Bounds on the magnetization curve of the spin-1/2 Heisenberg antiferromagnet on the doubled tungsten carbide net, J = (1, 1/3)

Spins 1/2 sit on the infinite doubled tungsten carbide net (two copies, or layers, joined site by site). Its 3D cell has four sites (A1 to A4), and A3(−1,0,0) is A3 shifted by (−1,0,0) cells. Each cell's 14 bonds form two symmetry classes:
class 1, J₁ = 1: A1–A3, A1–A3(−1,0,0), A1–A3(0,1,0), A1–A3(0,0,1), A1–A3(−1,0,1), A1–A3(0,1,1), A2–A4, A2–A4(−1,0,0), A2–A4(0,1,0), A2–A4(0,0,1), A2–A4(−1,0,1), A2–A4(0,1,1) (in a layer, making separate nets)
class 2, J₂ = 1/3: A1–A2, A3–A4 (rungs, making dimers)
H = Σ J Sᵢ·Sⱼ − h Σ Sᶻᵢ counts each bond once, with ħ = 1. Bound the ground-state energy per site e at every h ≥ 0, and the field h* at which all spins become polarized.

Decimal bounds and ranges are rounded outwards (lower ends down, upper ends up). Gaps and the trial energy's size come from the rounded bounds.

Let c₁, c₂ be the mean of ⟨S·S⟩ over each class, and m that of ⟨Sᶻ⟩. Then e = 3c₁ + (1/6)c₂ − hm. A piece with total spin T has Tᶻ ≤ T, so any rising line under its levels, plotted against T, is an operator inequality in Tᶻ. Averaged over the piece's symmetry copies, it holds for these means in any state. S₁, S₂, … are a piece's spins as listed, and a sum of spins shares its letter with its quantum number.

The bond A1–A3 has levels −3/4, 1/4 at T = 0, 1, so c₁ ≥ max[−3/4, 2m − 3/4].
The bond A1–A2 likewise gives c₂ ≥ max[−3/4, 2m − 3/4].
(a) On the six-arm star {A1, A3, A3(−1,0,0), A3(0,1,0), A3(0,0,1), A3(−1,0,1), A3(0,1,1)}, K = S₂+…+S₇ and T = S₁+K give S₁·K = (1/2)T(T+1) − (1/2)K(K+1) − 3/8. Its lowest level for each T is −1, −3/2, −2, 3/2 at T = 1/2, 3/2, 5/2, 7/2, and Tᶻ averages to 7m. So
  6c₁ ≥ max[−2, (49/2)m − 43/4].
(b) On the complete bipartite graph of 2 + 3 sites {A1, A1(0,0,1), A3(0,0,1), A3(−1,0,1), A3(0,1,1)}, K = S₁+S₂, L = S₃+S₄+S₅ and T = K+L give K·L = (1/2)T(T+1) − (1/2)L(L+1) − (1/2)K(K+1). Its lowest level for each T is −5/2, −1, 3/2 at T = 1/2, 3/2, 5/2, and Tᶻ averages to 5m. So
  6c₁ ≥ max[−5/2, (15/2)m − 13/4, (25/2)m − 19/4].

Minimizing e under these, with c₁ ≤ 1/4, c₂ ≤ 1/4 and |m| ≤ 1/2, gives a broken line:
h | optimal c₁, c₂ | optimal m | e ≥
0 to 1/3 | −1/3, −3/4 | 0 | −9/8
1/3 to 49/12 | −1/3, −5/12 | 1/6 | −77/72 − (1/6)h
49/12 to 19/3 | −7/36, −7/36 | 5/18 | −133/216 − (5/18)h
above 19/3 | 1/4, 1/4 | 1/2 | 19/24 − (1/2)h
As e is concave in h, and its slope is at least −1/2, only the corners need proof, each by a positive combination of the inequalities:
  h = 0: e = (1/6)c₂ + 3c₁ ≥ −1/8 − 1 = −9/8
  h = 1/3: e = (1/6)(c₂ − 2m) + 3c₁ ≥ −1/8 − 1 = −9/8
  h = 49/12: e = (1/6)(c₂ − 2m) + (3/4)(4c₁ − 5m) ≥ −1/8 − 13/8 = −7/4
  h = 19/3: e = 3(c₁ − 2m) + (1/6)(c₂ − 2m) ≥ −9/4 − 1/8 = −19/8

Trial states give upper bounds. In the cone state the spins have azimuth 0° at A1, 180° at A2, 180° at A3, 0° at A4 in every cell, and one polar angle θ. So e ≤ −(19/24) sin²θ + (19/24) cos²θ − (1/2)h cos θ, which is least at cos θ = (3/19)h, up to 1.
State 1 has A1 and A4 down and the rest up: c₁ = −1/4, c₂ = −1/4 and m = 0, so e ≤ −19/24.
State 2 has all spins up: c₁ = 1/4, c₂ = 1/4 and m = 1/2, so e ≤ 19/24 − (1/2)h.

The pieces are added one at a time below. Gaps are relative to 0.791, the size of the trial energy at h = 0. The last column is what the inequalities allow once e is at most the trial energy, before that is rounded.
h | e ≥ from bonds | with (a) | with (b) | e ≤ | gap | m over its saturated value
0 | −2.375 | −1.125 | −1.125 | −0.791 (state 1) | 42% | ≤ 0.47
1 | −2.375 | −1.264 | −1.237 | −0.831 (cone) | 51% | ≤ 0.58
2 | −2.375 | −1.473 | −1.403 | −0.949 (cone) | 57% | ≤ 0.66
3 | −2.375 | −1.681 | −1.570 | −1.146 (cone) | 54% | 0.01 to 0.74
4 | −2.375 | −1.889 | −1.737 | −1.423 (cone) | 40% | 0.16 to 0.82
5 | −2.375 | −2.098 | −2.005 | −1.778 (cone) | 29% | 0.28 to 0.90
6 | −2.375 | −2.306 | −2.283 | −2.212 (cone) | 9.0% | 0.48 to 0.98

Above h = 19/3 the lower bound equals the polarized state's energy, so h* ≤ 19/3 < 6.334. The cone is lower than that state up to h = 19/3. So h* = 19/3 exactly.